The Neumann gap of a dodecomino

· · · A · · ·
· · · B C · ·
· · · D E F G
H I J K · · ·
· · L · · · ·

With ∂ψ/∂n = 0 on the boundary of these 12 unit squares, the continuum −∇² has λ₁ = 0. Bound λ₂. How good are the upper bounds from its area and moments?

Bounds are rounded outwards (lower ones down, upper ones up). Widths and ratios come from the printed bounds.

Let m be the mean of ψ on a square. Over adjacent pairs, Σ(m − m′)² ≤ ∫|∇ψ|², and the variance within the squares is at most ∫|∇ψ|²/π². Adding the variances between and within them gives 1/λ₂ ≤ 1/a + 1/π², where a is the gap of the squares' graph Laplacian.

Dropping CE leaves a tree. Join every pair of squares by its path. By Cauchy–Schwarz, 12/a is at most the largest total length of the paths through one link.

link | smaller side | sizes | each side's summed distances to it | total length
DK | HIJKL | 5, 7 | 8, 11 | 5×7 + 7×8 + 5×11 = 146
JK | HIJL | 4, 8 | 4, 18 | 4×8 + 8×4 + 4×18 = 136
DE | EFG | 3, 9 | 3, 18 | 3×9 + 9×3 + 3×18 = 108
BD | ABC | 3, 9 | 2, 19 | 3×9 + 9×2 + 3×19 = 102
EF | FG | 2, 10 | 1, 27 | 2×10 + 10×1 + 2×27 = 84
IJ | HI | 2, 10 | 1, 27 | 2×10 + 10×1 + 2×27 = 84
FG | G | 1, 11 | 0, 37 | 11 + 37 = 48
HI | H | 1, 11 | 0, 37 | 11 + 37 = 48
AB | A | 1, 11 | 0, 29 | 11 + 29 = 40
BC | C | 1, 11 | 0, 29 | 11 + 29 = 40
JL | L | 1, 11 | 0, 29 | 11 + 29 = 40

So a ≥ 6/73 and λ₂ ≥ 0.0815. The full Laplacian has the diagonal (1, 3, 2, 3, 3, 2, 1, 1, 2, 3, 2, 1). With 0.129 taken off it, the pivots are 0.871, 1.72, 1.29, 2.03, 1.06, 0.928, −0.206, 0.871, 0.723, 1.49, 2.29, 0.0012. Only G's is negative, so a > 0.129 and λ₂ ≥ 0.127. From above, try a bilinear ψ with these corner values:

  ·   ·   · −11 −11   ·   ·   ·
  ·   ·   · −10 −10 −10   ·   ·
  ·   ·   ·  −6  −8 −11 −16 −17
 24  22  16   4  −3 −12 −16 −17
 24  22  15  10   4   ·   ·   ·
  ·   ·  13  14   ·   ·   ·   ·

Summed from A to L, ∫|∇ψ|² = (6 + 64 + 24 + 484 + 276 + 124 + 6 + 24 + 256 + 520 + 508 + 66)/6 = 393, ∫ψ² = (3972 + 2632 + 3432 + 616 + 2730 + 6868 + 9804 + 19056 + 12784 + 4804 + 760 + 6108)/36 = 4087/2 and ∫ψ = −1. Without its mean, ψ gives λ₂ ≤ 0.193. On triangles of diameter h, Crouzeix–Raviart elements with Liu's correction, and conforming linear ones, give these lower and upper bounds:

h | edges | lower | upper | width/upper | time
1 | 84 | 0.146 | 0.197 | 26% | 10 ms
1/2 | 312 | 0.159 | 0.180 | 12% | 20 ms
1/4 | 1200 | 0.1655 | 0.1735 | 4.6% | 40 ms
1/8 | 4704 | 0.1678 | 0.1710 | 1.9% | 0.2 s (also bounding λ₃ to λ₆)

From the picture's lower left corner, the centroid is (7/2, 7/3), the variances of x and y are 31/12 and 11/9, and their covariance is 3/4. So 2x + y, less its mean, gives λ₂ ≤ 0.344, which is 2.0 times the table's 0.1710. The disc of equal area (Szegő–Weinberger) gives 1.8412²π/12 ≤ 0.888, or 5.2 times.